The best order of 7 unequal inverse-square repellers in a linear harmonic trap

7 classical particles move on the x axis: 4 of kind A (charge q = 1, trap energy 0.5x²), 1 of kind B (charge q = 2, trap energy x²) and 2 of kind C (charge q = 4, trap energy 2x² − 0.4x). A pair at distance r adds qq′/r². Find the order in the ground state, and enclose its energy E₀.

Bounds, including the cost of other orders, are rounded outwards (lower ones down, upper ones up), and the closest rival's energy down and its slack up. Percentages come from the printed bounds.

In a fixed order each pair energy is convex in x′ − x, so it lies above its tangent at trial positions, a constant force 2qq′/r³. The particles then decouple. With G the net force on one from the others and the linear term, minimizing kx²/2 − Gx, where k = q, gives E ≥ E_trial − Σ (kx − G)²/(2k) for that whole order. Take AABCCAA at −3.47, −2.55, −1.57, −0.26, 1.27, 2.49, 3.42. For each later particle, a row gives the distance, the pair energy and the force on that particle.
A₁ | 0.92, 1.1815, 2.5684 | 1.9, 0.554, 0.5832 | 3.21, 0.3882, 0.2419 | 4.74, 0.178, 0.0751 | 5.96, 0.0282, 0.0094 | 6.89, 0.0211, 0.0061
A₂ | 0.98, 2.0825, 4.2499 | 2.29, 0.7628, 0.6662 | 3.82, 0.2741, 0.1435 | 5.04, 0.0394, 0.0156 | 5.97, 0.0281, 0.0094
B₃ | 1.31, 4.6617, 7.1171 | 2.84, 0.9919, 0.6985 | 4.06, 0.1213, 0.0598 | 4.99, 0.0803, 0.0322
C₄ | 1.53, 6.835, 8.9346 | 2.75, 0.5289, 0.3847 | 3.68, 0.2954, 0.1605
C₅ | 1.22, 2.6874, 4.4057 | 2.15, 0.8653, 0.805
A₆ | 0.93, 1.1562, 2.4865
particle | G | kx | slack
A₁ | −3.4841 | −3.47 | 9.9×10⁻⁵
A₂ | −2.5162 | −2.55 | 0.00057
B₃ | −3.0745 | −3.14 | 0.0011
C₄ | −1.0546 | −1.04 | 2.7×10⁻⁵
C₅ | 5.041 | 5.08 | 0.00019
A₆ | 2.3887 | 2.49 | 0.0051
A₇ | 3.4997 | 3.42 | 0.0032
The rows' pair energies sum to 2.351 + 3.1869 + 5.8552 + 7.6593 + 3.5527 + 1.1562, and the trap adds 23.6419. The minimum for AABCCAA is therefore in [47.392, 47.404].

trial for AABCCAA | lower | upper | gap/E₀
equal spacing 1.1 from −3.4, matched to the equilibrium | −17 | 52 | 146%
equilibrium rounded to 0.1 | 44.4 | 47.6 | 6.8%
equilibrium rounded to 0.01 | 47.392 | 47.404 | 0.025%
equilibrium rounded to 0.001 | 47.40224 | 47.40246 | 0.00046%

The closest rival, ABACCAA, taken at −3.39, −2.27, −1.34, −0.24, 1.28, 2.49, 3.43, has the unbalanced forces −0.04, 0.085, 0.036, −0.128, −0.048, 0.094, −0.009, so it can't go below its energy less its slack, 47.751 − 0.011 = 47.74. Certifying all 105 orders at their equilibria, in interval arithmetic, took 0.2 s. The table has the lowest 14 and the highest two.
rank | order | spacings | E, at least
1 | AABCCAA | 0.92, 0.98, 1.31, 1.53, 1.22, 0.94 | 47.40244
2 | ABACCAA | 1.12, 0.93, 1.10, 1.52, 1.22, 0.94 | 47.750
3 | AAACCBA | 0.91, 0.80, 1.13, 1.52, 1.36, 1.14 | 47.855
4 | ABCCAAA | 1.15, 1.38, 1.52, 1.12, 0.79, 0.91 | 47.925
5 | AACCBAA | 0.95, 1.23, 1.52, 1.29, 0.97, 0.91 | 48.109
6 | AAABCCA | 0.90, 0.78, 0.89, 1.26, 1.56, 1.42 | 48.146
7 | AACBCAA | 0.94, 1.22, 1.25, 1.26, 1.21, 0.93 | 48.172
8 | ABCACAA | 1.15, 1.37, 1.06, 1.07, 1.21, 0.93 | 48.177
9 | AABCACA | 0.92, 0.97, 1.29, 1.06, 1.09, 1.40 | 48.261
10 | AABACCA | 0.91, 0.96, 0.88, 1.06, 1.55, 1.42 | 48.273
11 | AAACBCA | 0.91, 0.80, 1.12, 1.25, 1.29, 1.41 | 48.43
12 | AACCABA | 0.95, 1.23, 1.52, 1.08, 0.92, 1.12 | 48.47
13 | AACACBA | 0.94, 1.22, 1.06, 1.06, 1.35, 1.14 | 48.51
14 | AAACCAB | 0.91, 0.80, 1.13, 1.51, 1.14, 1.00 | 48.54
104 | CBAAAAC | 1.25, 0.79, 0.63, 0.63, 0.66, 1.05 | 56.53
105 | CAAAABC | 1.04, 0.66, 0.63, 0.63, 0.79, 1.27 | 56.59
The first equilibrium's energy is at most 47.40245. So 47.40244 ≤ E₀ ≤ 47.40245, and the ground state is AABCCAA. Any other order costs at least 0.34 more, about 0.72% of E₀.